Quantum bond vibrations in a C₂₈H₁₆ skeleton with seven six-membered rings

In a Su–Schrieffer–Heeger model without Coulomb terms, 28 π electrons in all, each of spin ½, move on 28 carbon atoms, bonded along 1–2–3–4–5–6–7–8–9–10–1, 2–28–27–26–4, 3–8, 5–14–13–12–11–6, 11–18–17–16–15–12, 15–25–24–23–22–16, 17–19–20–21–22. The one-electron matrix h has −t on each of the 34 bonds, and each t is the coordinate of its own untruncated oscillator, with the potential (t − 1)²/κ and the quantum ω. In units of an unstrained bond's hopping, κ = 0.5 and ω = 0.1. Enclose the ground energy E, counted from the free oscillators' zero-point energy.

Bounds are rounded outwards (lower ones down, upper ones up), and both terms of a bond's energy are rounded so as to lower it. The tables' gaps come from the printed numbers.

At t = 1, det(x + h) = (x − 1)²(x + 1)²(x¹² + 2x¹¹ − 14x¹⁰ − 27x⁹ + 70x⁸ + 129x⁷ − 157x⁶ − 271x⁵ + 160x⁴ + 244x³ − 69x² − 74x + 9)(x¹² − 2x¹¹ − 14x¹⁰ + 27x⁹ + 70x⁸ − 129x⁷ − 157x⁶ + 271x⁵ + 160x⁴ − 244x³ − 69x² + 74x + 9). The occupied Hückel levels are −2.597, −2.442, −2.104, −1.780, −1.760, −1.666, −1.364, −1.246, −1.079, −1.000, −1.000, −0.799, −0.769, −0.115, which before rounding give −39.443. A Lewis structure that doubles 1–10, 2–28, 3–4, 5–14, 6–7, 8–9, 11–18, 12–13, 15–25, 16–22, 17–19, 20–21, 23–24, 26–27, at t = 1.5, gives E ≤ −14·2.5 = −35.

At any geometry the electrons' energy is at least −tr|X|, with X = h − μ, and tr|X| ≤ tr(A + XA⁻¹X)/2 for every matrix A > 0. That is quadratic in the t's, so H lies above a set of softened harmonic oscillators. For μ = 0 and a diagonal A, each atom adds −A/2. A bond gains −ct², with c the mean of 1/A on its two atoms, and its ground energy is −c/(1 − κc) + (ω/2)(√(1 − κc) − 1).
A = 2.1, as in McClelland's bound, gives E ≥ −28·1.05 − 34(0.625 + 0.0064) = −50.8676. Better, take A = 1.9 on the 16 atoms with two bonds and 2.3 on the twelve atoms with three bonds:
nine bonds of type 2–2: c = 10/19, 1 − κc = 14/19, energy −0.7143 − 0.0071
14 bonds of type 2–3: c = 210/437, 1 − κc = 332/437, energy −0.6326 − 0.0065
eleven bonds of type 3–3: c = 10/23, 1 − κc = 18/23, energy −0.5556 − 0.0058
So E ≥ −(16·1.9 + 12·2.3)/2 − 9·0.7214 − 14·0.6391 − 11·0.5614 = −50.6154.

From above, relaxing the bonds to t = 1 + κp, with p the bond order, moves the levels to −3.31, −3.12, −2.71, −2.33, −2.29, −2.15, −1.81, −1.60, −1.40, −1.30, −1.30, −1.08, −0.99, −0.18, at an elastic cost of 5.845. From the unrounded levels, that determinant gives E ≤ −45.272, and mixing in states with one phonon and one electron–hole pair gives E ≤ −45.359 (70 ms). The unrounded levels' HOMO–LUMO gap goes from 0.229 to 0.361. The tables give upper minus lower bound relative to the upper bound's gain over Hückel, here 5.916. The choice A = |X|, with μ at the Fermi level, makes the inequality exact at one geometry. At the relaxed one its diagonal is 1.64, 2.07, 2.00, 2.02, 1.97, 2.02, 1.57, 2.06, 1.63, 1.79, 2.02, 1.97, 1.69, 1.69, 2.02, 2.00, 2.06, 1.57, 1.63, 1.79, 1.64, 2.07, 1.65, 1.79, 1.66, 1.66, 1.79, 1.65. The first two rows are worked above, and each later bound is a separate certificate with a full matrix A.
A | E ≥ | gap
a number | −50.8676 | 93%
by number of bonds | −50.6154 | 89%
|X| with every t ≈ 1.29 | −46.021 | 11%
|X| at the relaxed geometry | −45.738 | 6.4%
optimized (20 ms) | −45.690 | 5.6%

At the relaxed geometry the comparison potential touches the true one and is convex, so for classical nuclei that geometry is the global minimum (to 10⁻⁶ in energy). The optimized A leaves frequencies of 0.60 to 0.88 times ω. Against the determinant it loses 0.418, 7.4% of that in the potential's minimum and 92.6% in zero-point energy, while the phonon admixture gains 0.087. Uncertified:
bonds | Hückel p | relaxed t | mean t in the lower bound
1–2, 2–28, 21–22, 22–23 | 0.55 | 1.27 | 1.27
1–10, 20–21 | 0.69 | 1.35 | 1.34
2–3, 16–22 | 0.53 | 1.27 | 1.27
3–4, 15–16 | 0.54 | 1.27 | 1.27
3–8, 16–17 | 0.51 | 1.25 | 1.25
4–5, 12–15 | 0.44 | 1.21 | 1.22
4–26, 15–25 | 0.61 | 1.32 | 1.31
5–6, 11–12 | 0.50 | 1.24 | 1.25
5–14, 12–13 | 0.63 | 1.33 | 1.30
6–7, 11–18 | 0.66 | 1.35 | 1.33
6–11 | 0.43 | 1.20 | 1.21
7–8, 17–18 | 0.53 | 1.25 | 1.26
8–9, 17–19 | 0.59 | 1.30 | 1.29
9–10, 19–20 | 0.65 | 1.32 | 1.32
13–14 | 0.65 | 1.31 | 1.33
23–24, 27–28 | 0.69 | 1.35 | 1.35
24–25, 26–27 | 0.64 | 1.31 | 1.32

one change | range of relaxed t | E ≥, relaxed A | E ≥, optimized A | E ≤ | gap
ω = 0.03 | as above | −45.413 | −45.407 | −45.300 | 1.8%
ω = 0.3 | as above | −46.667 | −46.405 | −45.505 | 15%
ω = 0.5 | as above | −47.596 | −47.058 | −45.626 | 23%
ω = 1 | as above | −49.919 | −48.559 | −45.862 | 42%
κ = 0.1 | 1.04 to 1.07 | −40.711 | −40.707 | −40.628 | 6.7%
κ = 0.2 | 1.08 to 1.14 | −41.973 | −41.961 | −41.812 | 6.3%
κ = 0.3 | 1.13 to 1.21 | −43.231 | −43.209 | −42.995 | 6.0%
κ = 1.2 | 1.43 to 1.92 | unstable | −54.314 | −53.658 | 4.6%
κ = 1.5 | 1.50 to 2.20 | unstable | −58.016 | −57.247 | 4.3%